Power iteration with two-sided bounds for the three-state quantum Potts model on a star with three arms

The bonds ⟨ij⟩ are 1–2, 1–3, 1–4. Each site has one of three colours. A bond with equal colours has energy J, and each change of one site's colour has amplitude −h. Enclose the lowest eigenvalue E₀ for
  (a) J = −2; h = 3
  (b) J = −3; h = 2

Bounds are rounded outwards (lower ones down, upper ones up). Percentages come from the rounded numbers as printed.

(a) No off-diagonal element is positive, so by Perron–Frobenius some ground state is nonnegative and has every symmetry. Up to the site permutations (2 3 4) and (2 3), and renaming the colours, the amplitudes (with their weights) are ψ₁ on AAAA (3), ψ₂ on AAAB (18), ψ₃ on AABB (18), ψ₄ on AABC (18), ψ₅ on ABBB (6), ψ₆ on ABBC (18). The weight w counts the configurations that share an amplitude. H is symmetric for the squared norm Σ wψ², and ⟨H⟩ = Σ wψ(Hψ)/Σ wψ². On the amplitudes, H acts as
  (Hψ)₁ = −6ψ₁ − 18ψ₂ − 6ψ₅
  (Hψ)₂ = −3ψ₁ − 7ψ₂ − 9ψ₃ − 6ψ₄ − 3ψ₆
  (Hψ)₃ = −9ψ₂ − 2ψ₃ − 6ψ₄ − 3ψ₅ − 6ψ₆
  (Hψ)₄ = −6ψ₂ − 6ψ₃ − 8ψ₄ − 6ψ₆
  (Hψ)₅ = −3ψ₁ − 9ψ₃ − 3ψ₅ − 9ψ₆
  (Hψ)₆ = −3ψ₂ − 6ψ₃ − 6ψ₄ − 3ψ₅ − 6ψ₆

For any positive ψ, E₀ lies between the least and the greatest ratio Hψ/ψ (Collatz–Wielandt), taken entry by entry. A well-chosen constant minus H amplifies the ground state. Apply −7 − H repeatedly, removing common factors. Each row gives valid bounds, rounded outwards, with the first entry that sets each, and the best are kept:
ψ | Hψ | least ratio | greatest ratio
(1, 1, 1, 1, 1, 1) | (−30, −28, −26, −26, −24, −24) | −30.0000 (ψ₁) | −24.0000 (ψ₅)
(23, 21, 19, 19, 17, 17) | (−618, −552, −494, −494, −444, −444) | −26.8696 (ψ₁) | −26.0000 (ψ₃)
(457, 405, 361, 361, 325, 325) | (−11982, −10596, −9458, −9434, −8520, −8472) | −26.2189 (ψ₁) | −26.0676 (ψ₆)
The last ψ has ⟨H⟩ = −282607578/10805553 ≤ −26.1539.

Hence −26.2189 ≤ E₀ ≤ −26.1539, a gap of 0.32% of the trial energy's depth below the best unsymmetrized configuration (at −6). Numerically (uncertified) E₀ ≈ −26.1540, so the lower bound has over 99% of the slack.

(b) Now
  (Hψ)₁ = −9ψ₁ − 12ψ₂ − 4ψ₅
  (Hψ)₂ = −2ψ₁ − 8ψ₂ − 6ψ₃ − 4ψ₄ − 2ψ₆
  (Hψ)₃ = −6ψ₂ − 3ψ₃ − 4ψ₄ − 2ψ₅ − 4ψ₆
  (Hψ)₄ = −4ψ₂ − 4ψ₃ − 7ψ₄ − 4ψ₆
  (Hψ)₅ = −2ψ₁ − 6ψ₃ − 2ψ₅ − 6ψ₆
  (Hψ)₆ = −2ψ₂ − 4ψ₃ − 4ψ₄ − 2ψ₅ − 4ψ₆

Apply −6 − H repeatedly:
ψ | Hψ | least ratio | greatest ratio
(1, 1, 1, 1, 1, 1) | (−25, −22, −19, −19, −16, −16) | −25.0000 (ψ₁) | −16.0000 (ψ₅)
(19, 16, 13, 13, 10, 10) | (−403, −316, −247, −247, −196, −196) | −21.2106 (ψ₁) | −19.0000 (ψ₃)
(289, 220, 169, 169, 136, 136) | (−5785, −4300, −3319, −3283, −2680, −2608) | −20.0174 (ψ₁) | −19.1764 (ψ₆)
The last ψ has ⟨H⟩ = −50698143/2593863 ≤ −19.5454.

Hence −20.0174 ≤ E₀ ≤ −19.5454, a gap of 4.5% of the trial energy's depth below the best unsymmetrized configuration (at −9). Numerically E₀ ≈ −19.5494, so the lower bound has over 99% of the slack.